Band minimum with Rashba spin–orbit coupling, in a rectangular lattice with plane group pg

A spin-½ particle in the infinite plane has H = p² + 0.3 p₁σy − 0.3 p₂σx + V, where p₁ and p₂ are the components of −i∇ along ∇x and across it (on the side of ∇y), and

V = 0.4 C₁ + 0.8 C₂ − 0.5 C₃
C₁ = cos x
C₂ = sin x sin y
C₃ = sin 2y

The coordinates are the phases bᵢ·r of the cell's reciprocal basis, so ∇² = ∂x² + 0.5∂y², with energies in units of ħ²b₁²/2m. Reciprocal vectors G = (h, j) have integer entries, and |G|² = h² + 0.5j². Bound its least energy E₁ over all Bloch vectors.

Bounds are rounded outwards (lower ones down, upper ones up), and squared distances are rounded up. Percentages come from the printed numbers.

Term by term V ≥ −(0.4×1 + 0.8×1 + 0.5×1) = −1.7, and subdividing the cell proves V ≥ v = −1.24. First bound E₀, the least energy of p² + V, whose eigenfunction is positive and so fully symmetric.

function | t = p² | mean square
f₁ = 1 | 0 | 1
f₂ = cos x | 1 | 1/2
f₃ = sin x sin y | 1.5 | 1/4
f₄ = sin x cos y | 1.5 | 1/4
f₅ = cos 2y | 2 | 1/2
f₆ = sin 2y | 2 | 1/2
f₇ = cos 2x | 4 | 1/2
f₈ = sin 2x sin y | 4.5 | 1/4
f₉ = sin x cos 3y | 5.5 | 1/4
f₁₀ = cos 2x cos 2y | 6 | 1/4

C₁f₁ = f₂
C₂f₁ = f₃
C₃f₁ = f₆
Vf₁ = 0.4 f₂ + 0.8 f₃ − 0.5 f₆
C₁f₃ = (1/2) f₈
C₂f₃ = (1/4) f₁ − (1/4) f₅ − (1/4) f₇ + (1/4) f₁₀
C₃f₃ = (1/2) f₄ − (1/2) f₉
Vf₃ = 0.2 f₁ − 0.25 f₄ − 0.2 f₅ − 0.2 f₇ + 0.2 f₈ + 0.25 f₉ + 0.2 f₁₀

Orthogonal to f₁ and f₃, p² + V ≥ t + v ≥ 1 − 1.24 = −0.24. So E = −0.499 is a lower bound if the Schur complement of p² + V − E on f₁ and f₃ is nonnegative. Each other function lowers that by at most the product of its couplings over t + v − E, which leaves [[a, b], [b, c]], with
a = 0.499 − 0.08/0.259 − 0.125/1.259 ≥ 0.0908
c = 0.49975 − 0.015625/0.759 − 0.02/1.259 − 0.02/3.259 − 0.01/3.759 − 0.015625/4.759 − 0.01/5.259 ≥ 0.4492
b = 0.2
As a > 0 and ac ≥ b², E₀ ≥ −0.499. From above, f₁ + u f₃ has energy (0.4 u + 0.375 u²)/(1 + 0.25 u²), and u = −0.5 gives E₀ ≤ −0.100. More functions give −0.23312 ≤ E₀ ≤ −0.23311.

Without V the least energy is min [p² − 0.3 |p|] = −0.0225, so E₁ ≥ −1.2625. Multiplying the minimizing spinor plane wave by that eigenfunction gives E₁ ≤ E₀ − 0.0225 ≤ −0.2556. Completing squares, H = (p₁ + 0.15σy)² + (p₂ − 0.15σx)² − 0.045 + V. A gauge field, even a matrix one, can't bring the kinetic energy below that of the spinor's modulus, so this diamagnetic inequality gives E₁ ≥ E₀ − 0.045 ≥ −0.2782. Or give a share s of p² to the spin terms and the rest to V, and add the two parts' least energies. These rows include the best of s = 0.1, 0.2, …, 0.9:

s | spin part ≥ | lattice part ≥ | E₁ ≥
0.1 | −0.2250 | −0.2556 | −0.4806
0.3 | −0.0750 | −0.3148 | −0.3898
0.5 | −0.0450 | −0.4048 | −0.4498

V's symmetries, with the spin turned to match, and time reversal leave 1/4 of the zone, a quadrilateral with corners Γ = (0, 0), Y = (0, 1/2), X = (1/2, 0) and S = (1/2, 1/2). Keep 130 spinor waves, and use H ≥ p² − 0.3 |p| − 1.24 on the rest, with |p| ≥ |G| − max |k|, in a Schur complement at energy 0.4, to get a lower matrix. Cut the domain into cells, and let μ be the lower matrix's least eigenvalue at k, which is at most the lowest band there. For any point c, μ − |k − c|² is concave in k, so its least value at the corners bounds the whole cell. With rounded entries, eight triangles give E₁ ≥ −0.2730:

corners | μ there | c | squared distance to c | least difference
Γ, (0, 1/4), (1/8, 1/8) | −0.2464, −0.2633, −0.2619 | (0.06, 0.19) | 0.0217, 0.0054, 0.0064 | −0.2687
Γ, (1/4, 0), (1/4, 1/4) | −0.2464, −0.2542, −0.2474 | (0.14, 0.1) | 0.0246, 0.0171, 0.0234 | −0.2713
(0, 1/4), Y, (1/8, 3/8) | −0.2633, −0.2313, −0.2485 | (0.02, 0.27) | 0.0006, 0.0269, 0.0166 | −0.2651
(0, 1/4), (1/8, 3/8), (1/4, 1/4) | −0.2633, −0.2485, −0.2474 | (0.09, 0.25) | 0.0081, 0.0091, 0.0256 | −0.2730
(1/8, 1/8), (0, 1/4), (1/4, 1/4) | −0.2619, −0.2633, −0.2474 | (0.09, 0.25) | 0.0091, 0.0081, 0.0256 | −0.2730
(1/4, 0), X, (1/4, 1/4) | −0.2542, −0.1989, −0.2474 | (0.26, 0.1) | 0.0051, 0.0626, 0.0114 | −0.2615
(1/4, 1/4), Y, S | −0.2474, −0.2313, −0.1726 | (0.19, 0.44) | 0.0217, 0.0379, 0.0979 | −0.2705
(1/4, 1/4), X, S | −0.2474, −0.1989, −0.1726 | (0.31, 0.2) | 0.0049, 0.0561, 0.0811 | −0.2550

Ritz's value at about (0, 0.211), found by the bisection below, gives E₁ ≤ −0.263896. The slack is the distance to the best upper bound, as a share of E₀ − E₁ ≈ 0.0308. Now bisect the worst cell repeatedly, each half keeping its parent's bound if that is better. Here the corner values and distances aren't rounded.

method | E₁ ≥ | slack | time
diamagnetic | −0.2782 | 46% | –
sharing, s = 0.3 | −0.3898 | 409% | –
two triangles | −0.3071 | 140% | 33 ms
eight triangles | −0.2720 | 26% | 0.2 s
30 triangles | −0.26448 | 1.9% | 0.7 s
120 triangles | −0.263897 | 0.0032% | 2.3 s

So −0.263897 ≤ E₁ ≤ −0.263896. At Γ the band is at least −0.2464, so the minimum isn't there. The spin terms gain between 1.36 and 1.37 times what they do without V. At other couplings:

spin–orbit terms times | E₀ − E₁ | without V | a near-best k
0.5 | [0.0076, 0.0077] | 0.0056 | (0, 0.11)
1 | [0.0307, 0.0308] | 0.0225 | (0, 0.21)
1.5 | [0.0693, 0.0694] | 0.0506 | (0, 0.31)